The best shape of cluster for the extended Hubbard model on the two-leg ladder at n = 1

Spin-½ electrons move on an infinite one-dimensional lattice with sites A and B in each cell. Each cell's bonds, with the far end's cell offset in brackets, are of two types:
  α (legs): A–A(1), B–B(1), with t = 1
  β (rungs): A–B, with t = 1.5
Each site has three bonds.

  H = Σ_bonds [−t T_ij + V q_i q_j] + Σ_sites (U/2) q_i²,

with T_ij = Σ_σ (c†_iσ c_jσ + h.c.) and q_i = n_i − 1. Here V = 1 and U = 4. There is n = 1 electron per site, and e is the ground-state energy per site.

Which of these clusters of six sites gives the highest lower bound on e? Sites are named by position, so B1 is site B of cell 1.
  (a) A0 B0 A1 A2 A3 A4
  (b) A0 A1 B1 B2 B3 B4
  (c) A0 A1 A2 B2 B3 B4
  (d) A0 B0 A1 A2 A3 B3
  (e) A0 B0 A1 A2 B2 A3
  (f) A0 B0 A1 A2 B2 B3
  (g) A0 A1 B1 A2 B2 A3
  (h) A0 A1 B1 A2 B2 B3
  (i) A0 B0 A1 B1 A2 B2

Bounds are rounded outwards (lower ones down, upper ones up). Gaps come from the printed numbers.

Averaging a ground state over the lattice's symmetries keeps its energy and gives equivalent terms equal means. All sites are equivalent. So if a cluster operator h has the same total coefficient, for each type of term, as one cell of H, then 2e = ⟨h⟩, which is at least the lowest level λ of h over all sectors of particle number and Sᶻ. Particle–hole symmetry makes a chemical potential unnecessary. A cluster's means refer to the lowest state of h, or to a mixture if there are several. A cell has two α bonds and one β bond, so with the sites numbered as listed, equal weights are:
cluster | bonds | shape | weight of a bond (α, β) | of a site
(a) | α 13 34 45 56, β 12 | path | 1/2, 1 | 1/3
(b) | α 12 34 45 56, β 23 | path | 1/2, 1 | 1/3
(c) | α 12 23 45 56, β 34 | path | 1/2, 1 | 1/3
(d) | α 13 34 45, β 12 56 | path | 2/3, 1/2 | 1/3
(e) | α 13 34 46, β 12 45 | tree | 2/3, 1/2 | 1/3
(f) | α 13 34 56, β 12 45 | path | 2/3, 1/2 | 1/3
(g) | α 12 24 35 46, β 23 45 | 4-ring, two dangling sites | 1/2, 1/2 | 1/3
(h) | α 12 24 35 56, β 23 45 | 4-ring, two dangling sites | 1/2, 1/2 | 1/3
(i) | α 13 24 35 46, β 12 34 56 | two 4-rings | 1/2, 1/3 | 1/3

Upper bounds come from trial states. Uncorrelated sites, filled at random so as to minimize just the on-site terms, have energy 0. A Hartree–Fock state in a doubled cell (local spins up to 0.32, hardly any net spin) gives e ≤ −0.9549. Matrix-product states of bond dimension 16, 40 and 100 give e ≤ −1.0010, −1.0215 and −1.0264. A gap is the distance from a lower bound to −1.0264, relative to the energy 1.0264 gained over the uncorrelated sites.

N lists the particle numbers in one optimal mixture, with uncertified probabilities.
cluster | equal weights | optimized weights | gap | N | seconds
(a) | −2.2342 | −1.8564 | 81% | 5 (0.09), 6 (0.82), 7 (0.09) | 0.6
(b) | −2.0261 | −1.7686 | 72% | 5 (0.06), 6 (0.88), 7 (0.06) | 0.7
(c) | −2.1920 | −1.7645 | 72% | 6 | 0.3
(d) | −1.9393 | −1.8500 | 80% | 6 | 0.2
(e) | −1.7049 | −1.4606 | 42% | 4 (0.09), 5 (0.05), 6 (0.72), 7 (0.05), 8 (0.09) | 0.9
(f) | −1.9184 | −1.7645 | 72% | 6 | 0.6
(g) | −1.4844 | −1.2275 | 20% | 6 | 0.3
(h) | −1.4193 | −1.1809 | 15% | 5 (0.05), 6 (0.90), 7 (0.05) | 0.2
(i) | −1.3298 | −1.2186 | 19% | 6 | 0.2

Cluster (h) is best after optimization, while with equal weights (i) is best. More bonds do not settle it: (i) has 7, against 6 in (h). Reweighting helps (c) most, by 0.4275.

The weights of (a) round to
  h = −1.46 T_13 − 0.32 T_34 − 0.22 T_45 − 1.5 T_12 + 2.47 q_1² + 0.35 q_2² + 0.78 q_3² + 0.44 q_4² − 0.04 q_5² + 1.23 q_1 q_3 + 0.67 q_3 q_4 + 0.1 q_4 q_5 + q_1 q_2.
With 0, 1, 2, … electrons the lowest levels are about 7.00, 1.13, −2.19, −3.19, −3.713, −3.713, −3.713, −3.713, −3.713, −3.19, −2.19, 1.13, 7.00. The proved minimum gives e ≥ −3.7130/2 = −1.8565. A separate certificate, not shown, has less rounded coefficients, and its own minimum over all particle numbers gives −1.8564.

The weights of (i) round to
  h = −2(T_13 + T_24 + T_35 + T_46)/4 − 0.63(T_12 + T_56)/2 − 0.87 T_34 + 1.16(q_1² + q_2² + q_5² + q_6²)/4 + 2.84(q_3² + q_4²)/2 + 2(q_1 q_3 + q_2 q_4 + q_3 q_5 + q_4 q_6)/4 + 0.01(q_1 q_2 + q_5 q_6)/2 + 0.99 q_3 q_4.
The levels are about 7.00, 2.57, −0.37, −1.12, −1.72, −2.13, −2.437, −2.13, −1.72, −1.12, −0.37, 2.57, 7.00. The proved minimum gives e ≥ −2.4371/2 ≥ −1.2186.

For (h), h is the sum over rows of the coefficient times the average of the operators.
operators | equal share | mean at equal shares (uncertified) | optimized coefficient, rounded
T_ij on α bonds, total −2:
  T_12, T_56 | 1/2 | 1.11 | −0.44
  T_24, T_35 | 1/2 | 0.37 | −1.56
q_i², total 4:
  q_1², q_6² | 1/3 | 0.19 | 0.09
  q_2², q_5² | 1/3 | 0.41 | 3.34
  q_3², q_4² | 1/3 | 0.30 | 0.57
q_i q_j on α bonds, total 2:
  q_1 q_2, q_5 q_6 | 1/2 | −0.14 | 1.25
  q_2 q_4, q_3 q_5 | 1/2 | −0.06 | 0.75
The terms that leave no choice add −1.5(T_23 + T_45)/2 + (q_2 q_3 + q_4 q_5)/2.
The levels are about 7.00, 2.99, −0.46, −2.00, −2.351, −2.361, −2.362, −2.361, −2.351, −2.00, −0.46, 2.99, 7.00. The proved minimum gives e ≥ −2.3619/2 ≥ −1.1810. A separate certificate with less rounded coefficients gives −1.1809. Equal weights let ⟨T_12⟩ exceed ⟨T_24⟩ by 0.74, and the optimum brings both to about 0.97.

The gap 0.1545 of (h) splits among the terms of H by the difference of their uncertified means:
term | coefficient per site | mean in the bound | in the best trial state | part of the gap
T_ij on α bonds | −1 | 0.96655 | 0.56448 | 0.4021
T_ij on β bonds | −0.75 | 0.87938 | 1.16804 | −0.2165
q_i² | 2 | 0.29625 | 0.26934 | −0.0538
q_i q_j on α bonds | 1 | −0.10077 | −0.05353 | 0.0472
q_i q_j on β bonds | 0.5 | −0.09296 | −0.14215 | −0.0246
These approximate parts add up to 0.1544.

Two shapes can share H, each adding its own λ. Pairing (h) with (a), (b), (c), (d), (e), (f), (g) or (i) gains nothing at this precision.

Result: −1.1809 ≤ e ≤ −1.0264, a gap of 15%. The lower bound comes from the separate certificate for cluster (h). The best mean-field energy found, −0.9549, is too high by 0.0715 to 0.2260.

With U and V set to zero, the optimized bounds become (a) −2.4199, (b) −2.3508, (c) −2.3508, (d) −2.4199, (e) −2.0616, (f) −2.3508, (g) −1.8334, (h) −1.7678 and (i) −1.8334, so the lead is unchanged.